Quantum Max Cut on a bipartite graph with 6 vertices and 6 edges, with weights

On 6 qubits, hᵢⱼ = (1 − SWAPᵢⱼ)/2 projects on a singlet. Bound the top eigenvalue λ of Σ w hᵢⱼ over the 6 edges:
w = 3 on 1–2, 2–5, 5–6
w = 2 on 3–4
w = 1 on 2–3, 4–5

Bounds are rounded outwards (lower ones down, upper ones up). Percentages come from the printed bounds, and the share of λ that the matching achieves is rounded down.

Any state's score bounds λ from below. A maximum cut, {1,3,5} | {2,4,6}, takes every edge, and scores 13/2 as a product state. Singlets on the matching 1–2, 3–4, 5–6 leave 1/4 on the other edges, and score 8 + 5/4 = 9.25.

From above, a star of d edges has Σh ≤ (d+1)/2, so the positive parts of 2⟨h⟩ − 1 form a fractional matching. Its dual, yᵢ + yⱼ ≥ w with y = 3 on {1,5} and 2 on {3} (0 elsewhere), gives λ ≤ (13 + 8)/2 = 10.5.

Squares of Hermitian operators are nonnegative, and expand by h² = h and {hᵢⱼ, hᵢₖ} = (hᵢⱼ + hᵢₖ − hⱼₖ)/2. Images are under (1 6)(2 5)(3 4).
  (6 − 5h₁₂ − h₂₃ − 2h₂₅)² = 36 − 27.5h₁₂ − 7.5h₂₃ − 14h₂₅ − 2.5h₁₃ − 5h₁₅ − h₃₅, weight 9, 2 images
  (6 − h₂₃ − 6h₃₄)² = 36 − 8h₂₃ − 33h₃₄ − 3h₂₄, weight 2, 2 images
The weighted sum is ≥ 0, with constant 2×9×36 + 2×2×36 = 792. Dropping non-edges, each coefficient of −h should reach 84w:
  1–2, 5–6: 9×27.5 = 247.5, short by 4.5 each
  2–3, 4–5: 9×7.5 + 2×8 = 83.5, short by 0.5 each
  2–5: 2×9×14 = 252
  3–4: 2×2×33 = 132, short by 36
Since h ≤ 1, λ ≤ (792 + 46)/84 < 9.9762.

Diagonalization certifies 9.70915 ≤ λ ≤ 9.70916. Measured from the lower end, the stars are 8.1% off and these squares 2.8%. At level k of a hierarchy, a semidefinite program finds the best sum of squares of degree-k polynomials in Paulis or swaps:
  Pauli level 1 (9 moments): λ ≤ 13.0001, 34% off
  swap level 1 (36 moments): λ ≤ 9.70977, 0.0064% off
  Pauli level 2 (36 moments): λ ≤ 9.70916, <0.001% off
  swap level 2 (47 moments): λ ≤ 9.70916, <0.001% off

Total spin 3 scores 0. For each lower total spin S, the top eigenvalue, and its bound from swap level 1 with ⟨hS²⟩ = S(S+1)⟨h⟩ imposed:
  S = 2, irrep [5,1], dimension 6 − 1 = 5: x/2 ≈ 5.625, where x³ − 18x² + 85x − 102 = 0; bound 5.626
  S = 1, irrep [4,2], dimension 15 − 6 = 9: 8.061; bound 8.144
  S = 0, irrep [3,3], dimension 20 − 15 = 5: x/2 ≈ 9.709, where x⁴ − 44x³ + 664x² − 4040x + 8064 = 0; bound 9.710
Only S = 0 has a bound reaching λ.

By the printed squares alone, the matching achieves 9.25/9.9762 ≥ 92.7% of λ.